Casimir bounds for Cr₁₀Cu₄Ni₂ as a polyhedron of 2 triangles, 6 quadrilaterals, 2 pentagons and 2 hexagons

Sites 1, 9 are Ni²⁺ (s = 1); sites 2, 3, 5, 6, 8, 10, 11, 13, 14, 16 are Cr³⁺ (s = 3/2); sites 4, 7, 12, 15 are Cu²⁺ (s = 1/2). H = Σ J Sᵢ·Sⱼ over 26 bonds (model values, cm⁻¹):
J = 30 on 4–12, 7–15
J = 16 on 2–3, 2–5, 3–16, 5–6, 6–8, 8–11, 10–11, 10–13, 13–14, 14–16
J = −10 on 3–4, 4–5, 6–7, 7–8, 11–12, 12–13, 14–15, 15–16
J = 8 on 1–2, 1–6, 1–16, 8–9, 9–10, 9–14
Bound E₀, the lowest of its 1.5×10⁸ energies, by splitting H into solvable pieces.

Bounds, including those in the coupled state's steps, are rounded outwards (lower ones down, upper ones up). Gaps, the slack and its shares come from the printed numbers.

If H is a sum of pieces, E₀ is at least the sum of their lowest eigenvalues. S(A) sums the spins on the sites A, so S(A)² = Σ s(s+1) + 2Σ Sᵢ·Sⱼ. Two such spins of sizes a and b, coupled to c (written a ⊗ b → c), have S(A)·S(B) = [c(c+1) − a(a+1) − b(b+1)]/2. Images are under the 4 symmetries generated by (3 5)(6 16)(7 15)(8 14)(11 13) and (1 9)(2 10)(3 11)(4 12)(5 13)(6 14)(7 15)(8 16).

Minimizing each bond, E₀ ≥ −6×8×1×(3/2 + 1) − 10×16×(3/2)×(3/2 + 1) − 8×10×(1/2)×(3/2) − 2×30×(1/2)×(1/2 + 1) = −825. That would need S₂·S(1,3,5) = −2.5 − 2×3.75 = −10, below its minimum −7.5.

A star is a site with some of its neighbours. A linear program shares the couplings among stars:
  8 S₂·S(1,3,5) ≥ −8×(3/2)×(4 + 1) = −60; likewise S₁₀·S(9,11,13)
  8 S₆·S(1,5,8) ≥ −8×(3/2)×(4 + 1) = −60; likewise S₈·S(6,9,11), S₁₄·S(9,13,16) and S₁₆·S(1,3,14)
  8 S₃·S(2,16) ≥ −8×(3/2)×(3 + 1) = −48; likewise S₅·S(2,6), S₁₁·S(8,10) and S₁₃·S(10,14)
  −10 S₃·S₄ ≥ −10×(3/2)×(1/2) = −7.5; likewise S₄·S₅, S₁₁·S₁₂ and S₁₂·S₁₃
  30 S₄·S₁₂ ≥ −30×(1/2)×(1/2 + 1) = −22.5
  −10 S₆·S₇ ≥ −10×(3/2)×(1/2) = −7.5; likewise S₇·S₈, S₁₄·S₁₅ and S₁₅·S₁₆
  30 S₇·S₁₅ ≥ −30×(1/2)×(1/2 + 1) = −22.5
Pairs in several pieces get their full J: 2×8 = 16 on 2–3, 3–16, 6–8 (and pairs equivalent by symmetry). So E₀ ≥ −2×60 − 4×60 − 4×48 − 4×7.5 − 22.5 − 4×7.5 − 22.5 = −657. Triangles such as S(6,7,8)² gain nothing. Bicliques such as S(1,3)·S(2,16) gain nothing.

S(A)², S(B)² and S(A)·S(B) commute, so mixed pieces are solvable too, bonded or not:
  1.3 S₁·S(2,6,16) ≥ −1.3×1×(9/2 + 1) = −7.15; likewise S₉·S(8,10,14)
  6.7 S₂·S(1,3,5) ≥ −6.7×(3/2)×(4 + 1) = −50.25; likewise S₁₀·S(9,11,13)
  6.7 S₆·S(1,5,8) ≥ −6.7×(3/2)×(4 + 1) = −50.25; likewise S₈·S(6,9,11), S₁₄·S(9,13,16) and S₁₆·S(1,3,14)
  9.3 S₃·S(2,16) ≥ −9.3×(3/2)×(3 + 1) = −55.8; likewise S₅·S(2,6), S₁₁·S(8,10) and S₁₃·S(10,14)
  −10 S₇·S(6,8) + 1.3 S(6,8)² is least at 1/2 ⊗ 1 → 3/2: −10×0.5 + 1.3×2 = −2.4 [2 images]
  −10 S₃·S₄ ≥ −10×(3/2)×(1/2) = −7.5; likewise S₄·S₅, S₁₁·S₁₂ and S₁₂·S₁₃
  30 S₄·S₁₂ ≥ −30×(1/2)×(1/2 + 1) = −22.5
  30 S₇·S₁₅ ≥ −30×(1/2)×(1/2 + 1) = −22.5
Pairs in several pieces get their full J: 6.7 + 1.3 = 8 on 1–2, 1–6; 9.3 + 6.7 = 16 on 2–3, 3–16; 2×6.7 + 2.6 = 16 on 6–8 (and pairs equivalent by symmetry). Subtract the squares' s(s+1) terms, 5.2×3.75 = 19.5. So E₀ ≥ −2×7.15 − 2×50.25 − 4×50.25 − 4×55.8 − 2×2.4 − 4×7.5 − 22.5 − 22.5 − 19.5 = −638.3.

Any state's mean energy bounds E₀ from above. A collinear state with 2, 6, 7, 9, 11, 12, 13, 16 down frustrates 7–8, 15–16 and gives −10×36 − 6×12 − 8×7.5 + 2×7.5 = −477. In a coupled state Sᵢ acts as gᵢS(A) (projection theorem), with g = 1 at first. Joining A to B adds the energy K times the product S(A)·S(B), where K = Σ J gᵢgⱼ over the bonds between them:
  Align S(1,3,4,5) to 9/2: g = 1/9 for s = 1/2, 2/9 for s = 1 and 1/3 for s = 3/2, inner bonds −2×10×0.75 = −15.
  Align S(9,11,12,13) to 9/2: g = 1/9 for s = 1/2, 2/9 for s = 1 and 1/3 for s = 3/2, inner bonds −2×10×0.75 = −15.
  S₇ with S₁₅, 1/2 ⊗ 1/2 → 0: product (0 − 0.75 − 0.75)/2 = −0.75, K = 30, energy −22.5.
  S(1,3,4,5) with S₂, 9/2 ⊗ 3/2 → 3: product (12 − 24.75 − 3.75)/2 = −8.25, K = 8×(2/9) + 2×16×(1/3) = 112/9, energy −308/3; g scales by (24.75 − 8.25)/12 = 11/8 and −3/8.
  S(9,11,12,13) with S₁₀, 9/2 ⊗ 3/2 → 3: product (12 − 24.75 − 3.75)/2 = −8.25, K = 8×(2/9) + 2×16×(1/3) = 112/9, energy −308/3; g scales by (24.75 − 8.25)/12 = 11/8 and −3/8.
  S(1…5) with S₁₄, 3 ⊗ 3/2 → 9/2: product (24.75 − 12 − 3.75)/2 = 4.5, K = 0, energy 0; g scales by (12 + 4.5)/24.75 = 2/3 and 1/3.
  S₆ with S(9…13), 3/2 ⊗ 3 → 9/2: product (24.75 − 3.75 − 12)/2 = 4.5, K = 0, energy 0; g scales by (3.75 + 4.5)/24.75 = 1/3 and 2/3.
  S(6,9…13) with S₈, 9/2 ⊗ 3/2 → 3: product (12 − 24.75 − 3.75)/2 = −8.25, K = 16×(1/3) + 8×(11/54) + 16×(11/36) = 320/27, energy −880/9; g scales by (24.75 − 8.25)/12 = 11/8 and −3/8.
  S(1…5,14) with S₁₆, 9/2 ⊗ 3/2 → 3: product (12 − 24.75 − 3.75)/2 = −8.25, K = 8×(11/54) + 16×(11/36) + 16×(1/3) = 320/27, energy −880/9; g scales by (24.75 − 8.25)/12 = 11/8 and −3/8.
  S(1…5,14,16) with S(6,8…13), 3 ⊗ 3 → 0: product (0 − 12 − 12)/2 = −12, K = 2×8×(121/432)×(11/24) + 30×(121/864)×(121/864) + 2×16×(121/288)×(11/24) > 8.80443, energy < −105.653.
So E₀ ≤ −2×15 − 22.5 − 2×308/3 − 2×880/9 − 105.653 < −559.04, with S = 0.

method | certified E₀ | relative gap to −589.73
26 bonds | ≥ −825.00 | 40%
+ 92 stars | ≥ −657.00 | 11%
+ 2 triangles | ≥ −657.00 | 11%
+ 6 bicliques | ≥ −657.00 | 11%
20 pieces as above | ≥ −638.30 | 8.2%
best mixed pieces found on pairs, ≤ 6 connected sites, stars or bicliques (0.7 s) | ≥ −637.24 | 8.1%
SDP, ⟨O†O⟩ ≥ 0 for O linear in the spins (39 moments, <0.1 s) | ≥ −846.74 | 44%
SDP, O quadratic (1832 moments, 5 s) | ≥ −592.65 | 0.50%
collinear | ≤ −477.00 | 19%
coupled | ≤ −559.04 | 5.2%
matrix-product state (80 multiplets kept, S = 0, 2 s) | ≤ −589.73 | 0

Uncertified ⟨Sᵢ·Sⱼ⟩, averaged over images, in the matrix-product state (coupled state in brackets): −1.71 (−1.83) on 1–2, −1.69 (−1.61) on 1–6, −2.78 (−2.75) on 2–3, 0.60 (0.75) on 3–4, −2.84 (−2.42) on 3–16, −0.53 (−0.24) on 4–12, 0.06 (0.00) on 6–7, −2.64 (−2.75) on 6–8, −0.74 (−0.75) on 7–15. The last split's slack, −589.73 + 638.3 = 48.57, divides among its pieces by how far their means in that state (from unrounded correlations) exceed their minima:
piece | mean | minimum | share with images
9.3 S₃·S(2,16) | −52.27 | −55.8 | 29%
6.7 S₆·S(1,5,8) | −48.0 | −50.25 | 19%
−10 S₇·S(6,8) + 1.3 S(6,8)² | 1.8 | −2.4 | 17%
30 S₄·S₁₂ | −16.0 | −22.5 | 13%
−10 S₃·S₄ | −6.0 | −7.5 | 12%
6.7 S₂·S(1,3,5) | −48.7 | −50.25 | 6%
1.3 S₁·S(2,6,16) | −6.62 | −7.15 | 2%
30 S₇·S₁₅ | −22.13 | −22.5 | 1%
Rounding makes the shares total 99%.